Anticommuting sets for the transverse-field Ising model on an infinite decorated chain of three sites per cell

Each site has a spin ½ with Pauli matrices X, Y, Z, and a string is a product of these. H is the sum of h over all shifts of the site numbers by multiples of 3. Enclose the ground-state energy per cell, e₀, for
  (a) h = −Z₁Z₃ + 2Z₁Z₅ + 2Z₂Z₃ − Z₂Z₄ + 2Z₂Z₆ − 4X₁ − X₂ − X₃
  (b) h = −2Z₁Z₃ + 2Z₁Z₅ − 2Z₂Z₃ − 2Z₂Z₄ − 2Z₂Z₆ − 4X₁ − 4X₂ − X₃
  (c) h = −2Z₁Z₃ − 2Z₁Z₅ − 2Z₂Z₃ − 2Z₂Z₄ − 2Z₂Z₆ − X₁ − X₂ − X₃

Bounds are rounded outwards (lower ones down, upper ones up). Percentages come from the rounded numbers as printed.

(a) Giving each term its own lowest eigenvalue, e₀ ≥ −14. After averaging the state over shifts, a string and its shifts have the same mean. These terms anticommute:
  Z₁Z₃ with X₁, X₃
  Z₁Z₅ with X₁, X₅
  Z₂Z₃ with X₂, X₃
  Z₂Z₄ with X₂, X₄
  Z₂Z₆ with X₂, X₆
A sum Σ aP of mutually anticommuting strings squares to Σ a², so it is at least −√(Σ a²). Splitting the terms into such groups,
  −4X₁ + 2Z₁Z₅ ≥ −√(16 + 4) = −2√5
  −X₂ + 2Z₂Z₃ ≥ −√(1 + 4) = −√5
  −X₆ + 2Z₂Z₆ ≥ −√(1 + 4) = −√5
  −Z₁Z₃ − Z₂Z₄ ≥ −2 (term by term)
and e₀ ≥ −2 − 4√5 ≥ −10.9443.

Putting a = ⟨P⟩ gives Σ⟨P⟩² ≤ 1 on any such set. These inequalities can be added with weights, even where the sets overlap. The weighted sets
  2 × {Z₁Z₃, X₁}
  3 × {Z₂Z₃, X₃}
  2 × {Z₂Z₄, X₄}
  4 × {Z₁Z₅, X₁}
  3 × {Z₂Z₆, X₂}
add up to 2⟨Z₁Z₃⟩² + 4⟨Z₁Z₅⟩² + 3⟨Z₂Z₃⟩² + 2⟨Z₂Z₄⟩² + 3⟨Z₂Z₆⟩² + 8⟨X₁⟩² + 3⟨X₂⟩² + 3⟨X₃⟩² ≤ 14. By Cauchy–Schwarz, with each squared coupling divided by its coefficient in that sum,
  ⟨h⟩² ≤ 14·(1/2 + 4/4 + 4/3 + 1/2 + 4/3 + 16/8 + 1/3 + 1/3) = 308/3,
so e₀ ≥ −10.1325.

For an upper bound, take these blocks side by side (unnormalized, with Z = 1 on ↑), repeated every three sites:
  2|↑⟩ + 3|↓⟩ on site 1, with ⟨X₁⟩ = 12/13, ⟨Z₁⟩ = −5/13
  |↑↑⟩ + 7|↑↓⟩ + |↓↓⟩ on sites 2 and 3, with ⟨X₂⟩ = ⟨X₃⟩ = 14/51, ⟨Z₂⟩ = 49/51, ⟨Z₃⟩ = −49/51, ⟨Z₂Z₃⟩ = −47/51
A term's mean is the product of its parts' means in the blocks. This gives ⟨h⟩ = −(−5/13)·(−49/51) + 2·(−5/13)·(49/51) + 2·(−47/51) − (49/51)·(−5/13) + 2·(49/51)·(−49/51) − 4·(12/13) − 14/51 − 14/51 ≤ −8.6697.

Hence −10.1325 ≤ e₀ ≤ −8.6697, a gap of 17% of the trial energy's depth below the spectrum's mean (at 0). A ring of 12 sites gives −8.719 (uncertified).

(b) Term by term, e₀ ≥ −19. Grouping the terms,
  −4X₁ − 2Z₁Z₃ ≥ −√(16 + 4) = −2√5
  −4X₂ − 2Z₂Z₃ ≥ −√(16 + 4) = −2√5
  −X₆ − 2Z₂Z₆ ≥ −√(1 + 4) = −√5
  −2Z₂Z₄ + 2Z₁Z₅ ≥ −4 (term by term)
and e₀ ≥ −4 − 5√5 ≥ −15.1804.

The weighted sets
  4 × {Z₁Z₃, X₁}
  2 × {Z₂Z₃, X₂}
  2 × {Z₂Z₃, X₃}
  3 × {Z₂Z₄, X₂}
  1 × {Z₂Z₄, X₄}
  4 × {Z₁Z₅, X₁}
  4 × {Z₂Z₆, X₂}
add up to 4⟨Z₁Z₃⟩² + 4⟨Z₁Z₅⟩² + 4⟨Z₂Z₃⟩² + 4⟨Z₂Z₄⟩² + 4⟨Z₂Z₆⟩² + 9⟨X₁⟩² + 9⟨X₂⟩² + 2⟨X₃⟩² ≤ 20. By Cauchy–Schwarz,
  ⟨h⟩² ≤ 20·(4/4 + 4/4 + 4/4 + 4/4 + 4/4 + 16/9 + 16/9 + 1/2) = 1630/9,
so e₀ ≥ −13.4578.

For an upper bound, take the state, repeated every three sites:
  7|↑↑↑⟩ + |↑↑↓⟩ + 4|↑↓↑⟩ + |↑↓↓⟩ + 3|↓↑↑⟩ + |↓↑↓⟩ + 3|↓↓↑⟩ + 2|↓↓↓⟩ on sites 2, 4 and 6, with ⟨X₂⟩ = 4/5, ⟨Z₂⟩ = 22/45, ⟨X₄⟩ = 8/9, ⟨Z₄⟩ = 1/3, ⟨X₆⟩ = 4/9, ⟨Z₆⟩ = 38/45, ⟨Z₂Z₄⟩ = ⟨Z₄Z₆⟩ = 2/5, ⟨Z₂Z₆⟩ = 5/9
This gives ⟨h⟩ = −2·(2/5) + 2·(1/3)·(22/45) − 2·(22/45)·(38/45) − 2·(2/5) − 2·(5/9) − 4·(8/9) − 4·(4/5) − 4/9 ≤ −10.4108.

Hence −13.4578 ≤ e₀ ≤ −10.4108, a gap of 29% of the trial energy's depth below the spectrum's mean (at 0). A ring of 12 sites gives −11.184.

(c) Term by term, e₀ ≥ −13. Grouping the terms,
  −X₁ − 2Z₁Z₃ ≥ −√(1 + 4) = −√5
  −X₂ − 2Z₂Z₃ ≥ −√(1 + 4) = −√5
  −X₆ − 2Z₂Z₆ ≥ −√(1 + 4) = −√5
  −2Z₂Z₄ − 2Z₁Z₅ ≥ −4 (term by term)
and e₀ ≥ −4 − 3√5 ≥ −10.7083.

The weighted sets
  2 × {Z₁Z₃, X₁}
  1 × {Z₁Z₃, X₃}
  3 × {Z₂Z₃, X₃}
  3 × {Z₂Z₄, X₂}
  3 × {Z₁Z₅, X₁}
  2 × {Z₂Z₆, X₂}
  1 × {Z₂Z₆, X₆}
add up to 3⟨Z₁Z₃⟩² + 3⟨Z₁Z₅⟩² + 3⟨Z₂Z₃⟩² + 3⟨Z₂Z₄⟩² + 3⟨Z₂Z₆⟩² + 5⟨X₁⟩² + 5⟨X₂⟩² + 5⟨X₃⟩² ≤ 15. By Cauchy–Schwarz,
  ⟨h⟩² ≤ 15·(4/3 + 4/3 + 4/3 + 4/3 + 4/3 + 1/5 + 1/5 + 1/5) = 109,
so e₀ ≥ −√109 ≥ −10.4404.

For an upper bound, take the state, repeated every three sites:
  |↑↓↓⟩ + |↓↓↑⟩ + 7|↓↓↓⟩ on sites 1, 5 and 6, with ⟨X₁⟩ = ⟨X₆⟩ = 14/51, ⟨Z₁⟩ = ⟨Z₆⟩ = −49/51, ⟨X₅⟩ = 0, ⟨Z₅⟩ = −1, ⟨Z₁Z₅⟩ = ⟨Z₅Z₆⟩ = 49/51
This gives ⟨h⟩ = −2·(−49/51)·(−49/51) − 2·(49/51) − 2·(49/51) − 2·(−1)·(−49/51) − 2·(−1)·(−49/51) − 14/51 − 14/51 ≤ −10.0815.

Hence −10.4404 ≤ e₀ ≤ −10.0815, a gap of 3.6% of the trial energy's depth below the spectrum's mean (at 0). A ring of 12 sites gives −10.230.